The 1sσ level of Li²⁺ beside an antiproton at R = 1 bohr

An electron in ℝ³ has H = −½Δ − 3/r_A + 1/r_B in atomic units, with A and B fixed 1 apart. In ξ = r_A+r_B and η = r_B−r_A, 1sσ has axial angular momentum m = 0, no node in ξ and no node in η. We enclose the 1sσ eigenvalue E.

Bounds are rounded outwards (lower ones down, upper ones up). Gaps and percentages come from the printed numbers, unless stated otherwise.

At R = 0 the level is the 1s state of charge 2, at −2. At large R, 1sσ becomes A's n = 1 parabolic state with n₁ = 0, n₂ = 0, at −9/2. The multipole series −9/2 + 1/R estimates −3.500, without proof.

With E = −2p², 2r_Ar_B(H−E) splits into
X = −∂(ξ²−1)∂ + p²(ξ²−1) − 2ξ on ξ > 1 and Y = −∂(1−η²)∂ + p²(1−η²) − 4η on |η| < 1.
Let α be X's lowest eigenvalue, and β Y's lowest. Both grow with p, and they cancel at the p of 1sσ. So any p and λ with α ≥ λ ≥ −β prove E ≥ −2p², and the reverse inequalities prove the reverse.

For a lower bound take p = 1.335 and λ = 0.9, and put ν = 2/2p = 200/267 and x = 2.67(ξ−1). Expand in Laguerre functions, f = e^(−x/2) Σ cₖLₖ(x). X is the diagonal 5.34(k+1/2) − ν(ν−1) − 2, plus D†D with D = x d/dx + x/2 + 67/267. D†D is a sum of squares that link neighbouring k. Dropping the squares that reach k ≥ 2 can only lower X − 0.9. It leaves a diagonal tail ≥ 10.6 and this form, exact in the proof and rounded here:
−0.04203c₀² + 5.298c₁² + (−0.2509c₀ + c₁)².
Gaussian elimination, here and below on the exact form, gives the pivots 0.0209 (c₀), 3.29 (c₁). Each negative one counts an eigenvalue under λ, and with no negative pivot, α ≥ 0.9.

On series Σ (2l+1)uₗPₗ(η) of Legendre polynomials, Y + 0.9 has the form Σ [(2l+1)(l²+l−3.1)uₗ² + 4(l+1)(uₗ−uₗ₊₁)² + 1.782225(l+1)(l+2)(uₗ−uₗ₊₂)²/(2l+3)]. Dropping the squares that reach l ≥ 6 leaves a tail ≥ 38.9 and this symmetric 6×6 band matrix:
l | diagonal | to l+1 | to l+2 | pivot
0 | 2.088 | −4 | −1.188 | 2.09
1 | 10.84 | −8 | −2.139 | 3.18
2 | 38.74 | −12 | −3.055 | 4.82
3 | 96.40 | −16 | −3.961 | 20.8
4 | 191.2 | −20 | – | 151
5 | 319.9 | – | – | 315
With no negative pivot, β ≥ −0.9 and E ≥ −2(1.335)² ≥ −3.565.

For an upper bound keep every square, but set the coefficients with k ≥ 2 or l ≥ 6 to zero, which can only raise α and β. At p = 1.325, λ = 0.9 and ν = 40/53, X − 0.9 gives
−0.06488c₀² + 5.235c₁² + (−0.2453c₀ + c₁)² + (−1.245c₁)²,
which is about −0.0047 at (c₀, c₁) = (1, 0), so α < 0.9. Y + 0.9 gives Σ [(2l+1)(l²+l−3.1)uₗ² + 4(l+1)(uₗ−uₗ₊₁)² + 1.755625(l+1)(l+2)(uₗ−uₗ₊₂)²/(2l+3)], which is about −136 at (u₀, u₁, u₂, u₃, u₄, u₅) = (200, 96, 28, 6, 1, 0). So β < −0.9 and E < −3.511.

Keeping N Laguerre and L Legendre terms, and tuning p, gives these bounds on E. The spreads are the distances between the two bounds on α, and on β, at the true p.
N | L | α spread | β spread | lower | upper | gap/(−E) | time
0 | 0 | – | – | −16.7 | none | – | 6 ms
2 | 2 | 0.002 | 2 | −8.72 | −3.01 | 162% | 6 ms
2 | 4 | 0.002 | 0.05 | −3.602 | −3.529 | 2.1% | 7 ms
2 | 6 | 0.002 | 6×10⁻⁵ | −3.5352 | −3.5322 | 0.085% | 6 ms
3 | 6 | 0.0001 | 6×10⁻⁵ | −3.53300 | −3.53273 | 0.0076% | 6 ms
4 | 8 | 1×10⁻⁵ | 2×10⁻⁸ | −3.532786 | −3.532769 | 0.00048% | 7 ms
5 | 8 | 1×10⁻⁶ | 2×10⁻⁸ | −3.5327747 | −3.5327726 | 5.9×10⁻⁵% | 7 ms
6 | 8 | 2×10⁻⁷ | 2×10⁻⁸ | −3.53277342 | −3.53277309 | 9.3×10⁻⁶% | 6 ms
The first row, with no squares, solves 2p + 1/p − 1/p² = 6. With long cuts but one whole group of squares omitted, the bound is −6.46 without 4(1−η) (83% too low), −5.53 without p²(1−η²) (57% too low) and −3.616 without D†D (2.4% too low). The estimate −3.500 was 0.93% too high.

Uncertified, the eigenfunctions of X and Y for 1sσ have ⟨ξ⟩ = 1.352, ⟨ξ²⟩ = 1.953, ⟨η⟩ = 0.697 and ⟨η²⟩ = 0.569. So ⟨1/r_A⟩ = 2(1.352 + 0.697)/(1.953 − 0.569) = 2.96, ⟨1/r_B⟩ = 2(1.352 − 0.697)/(1.953 − 0.569) = 0.947. Their unrounded values give ⟨−½Δ⟩ = 4.40 and, by the virial theorem, dE/dR = −0.87.

Changing the number of η nodes from 0, cuts that reach a gap of 0.01% before rounding give:
level | ξ, η nodes | p | N | L | E
1sσ | 0, 0 | 1.3 | 3 | 6 | [−3.5330, −3.5327]
2pσ | 0, 1 | 0.47 | 3 | 6 | [−0.44528, −0.44525]
3dσ | 0, 2 | 0.33 | 3 | 6 | [−0.21322, −0.21319]
4fσ | 0, 3 | 0.25 | 4 | 7 | [−0.12380, −0.12379]
5gσ | 0, 4 | 0.20 | 5 | 7 | [−0.079727, −0.079722]